The third electron miniband of a CdZnSe/ZnSe superlattice with eight layers in 26.8 nm

At zero in-plane momentum, an electron's envelope u(z) has H = −(d/dz) p (d/dz) + V, with p = (38.1/m) meV nm² for a relative mass m. These model layers repeat without end:

layer | material | d (nm) | V (meV) | m
1 | ZnSe | 1 | 250 | 0.16
2 | Cd0.3Zn0.7Se | 7 | 0 | 0.14
3 | ZnSe | 0.8 | 250 | 0.16
4 | Cd0.3Zn0.7Se | 4 | 0 | 0.14
5 | ZnSe | 1 | 250 | 0.16
6 | Cd0.3Zn0.7Se | 4 | 0 | 0.14
7 | ZnSe | 2 | 250 | 0.16
8 | Cd0.3Zn0.7Se | 7 | 0 | 0.14

Enclose miniband 3 for all Bloch vectors, in meV.

All bounds are rounded outwards (lower ones down, upper ones up). Widths, gaps and percentages come from the printed bounds.

A free (Neumann) cut lets u jump, so it can only lower the levels. A hard (Dirichlet) one forces u = 0, and can only raise them. Neither leaves any dependence on the Bloch vector. Cutting all eight interfaces leaves boxes with levels V + p(jπ/d)², from j = 0 if free and j = 1 if hard. Here p ≈ 238.13, 272, 238.13, 272, 238.13, 272, 238.13, 272 and pπ²/d² ≈ 2350, 54.8, 3672, 168, 2350, 168, 588, 54.8. Rounded outwards, the free levels start 0, 0, 0, 0 and the hard ones 55, 55, 168, 168.

Cutting through the middles of layers 1, 3, 5 and 7 leaves four wells.

between layers | lowest free levels ≥ | lowest hard levels ≤
1 and 3 | 19.1, 88.1 | 42.5, 169.8
3 and 5 | 36.6, 192.4 | 109.4
5 and 7 | 46.7 | 92.6, 369.5
7 and 1 | 23.5, 98.4 | 38.2, 152.7

Sorted, these put miniband 3 in [36.6, 92.6] and miniband 4 above 46.7, which doesn't separate them.

Each level is certified by a count. A layer's solution with end values u and w gives ⟨H − E⟩ = a(u² + w²) − 2buw, where q = √(|E − V|/p), a = pq cot qd and b = pq/sin qd (hyperbolic if E < V). Adding these forms gives an exact Schur complement, a cyclic matrix in which neighbouring interfaces couple by −b (the last by +b if u is antiperiodic). So the levels below E number Σ ⌊qd/π⌋, over layers with E > V, plus that matrix's negative pivots (Wittrick–Williams).

By Floquet theory the bottom of miniband 3 is the third periodic level. At E = 50.9, with p and q unrounded in the later columns:

layer | E − V | q | qd | a | b
1 | −199.1 | 0.9144 | 0.914 | 301.06 | 207.92
2 | 50.9 | 0.4325 | 3.027 | −1025.47 | 1032.20
3 | −199.1 | 0.9144 | 0.732 | 348.95 | 272.68
4 | 50.9 | 0.4325 | 1.730 | −18.89 | 119.20
5 | −199.1 | 0.9144 | 0.914 | 301.06 | 207.92
6 | 50.9 | 0.4325 | 1.730 | −18.89 | 119.20
7 | −199.1 | 0.9144 | 1.829 | 229.27 | 71.79
8 | 50.9 | 0.4325 | 3.027 | −1025.47 | 1032.20

From the interface before layer 1, the diagonal is −724.41, −724.41, −676.52, 330.06, 282.17, 282.17, 210.38, −796.20 and the corner entry −1032.20. These rounded entries have pivots −724, −665, 926, 250, 225, 90.3, 53.0, 19.1, of the same signs as the exact ones, so the count is 0 + 2 = 2 and the bottom is above 50.9.

The top of miniband 3 is the third antiperiodic level. At E = 52.8:

layer | E − V | q | qd | a | b
1 | −197.2 | 0.9100 | 0.910 | 300.49 | 208.18
2 | 52.8 | 0.4405 | 3.083 | −2054.23 | 2057.72
3 | −197.2 | 0.9100 | 0.728 | 348.47 | 272.90
4 | 52.8 | 0.4405 | 1.762 | −23.19 | 122.09
5 | −197.2 | 0.9100 | 0.910 | 300.49 | 208.18
6 | 52.8 | 0.4405 | 1.762 | −23.19 | 122.09
7 | −197.2 | 0.9100 | 1.820 | 228.38 | 72.11
8 | 52.8 | 0.4405 | 3.083 | −2054.23 | 2057.72

From the interface before layer 1, the diagonal is −1753.74, −1753.74, −1705.76, 325.28, 277.30, 277.30, 205.19, −1825.85 and the corner entry 2057.72. These rounded entries have pivots −1754, −1729, 743, 225, 211, 72.0, −1.9, 717, of the same signs as the exact ones, so the count is 0 + 3 = 3 and the top is below 52.8.

Bisecting on the same count gives the levels for each choice of cut:

cut at | bottom ≥ | top ≤ | excess over the last row's width | time
every interface | 0 | 168 | 9500% | –
every barrier | 36.6 | 92.6 | 3100% | 0.2 s
middle of layer 1 only | 50.31 | 53.15 | 62% | 57 ms on average
middle of layer 2 only | 37.4 | 74.4 | 2014% | –
middle of layer 3 only | 41.3 | 56.1 | 746% | –
middle of layer 4 only | 45.9 | 64.4 | 957% | –
middle of layer 5 only | 50.8 | 74.9 | 1277% | –
middle of layer 6 only | 46.9 | 62.6 | 797% | –
middle of layer 7 only | 49.30 | 53.74 | 154% | –
middle of layer 8 only | 34.5 | 76.5 | 2300% | –
no cut | 50.97 | 52.72 | – | 61 ms

The free cut in layer 3 loses about 9.7 at the bottom. Adding γu² just after it and subtracting γu² just before it changes nothing in the uncut crystal, but makes the bound 48.77 at γ = 110, 50.97 at γ = 220 and 44.23 at γ = 440 meV nm. These γ are chosen from the uncut crystal's edge state, as about half, once and twice its p(du/dz)/u ≈ 219 there.

With no cut, the bottom is also at most 50.98 and the top at least 52.71, so the width lies in [1.73, 1.75]. Miniband 2 ends in [33.53, 33.54], so the gap below lies in [17.43, 17.45]. Miniband 4 starts in [76.46, 76.47], so the gap above lies in [23.74, 23.76].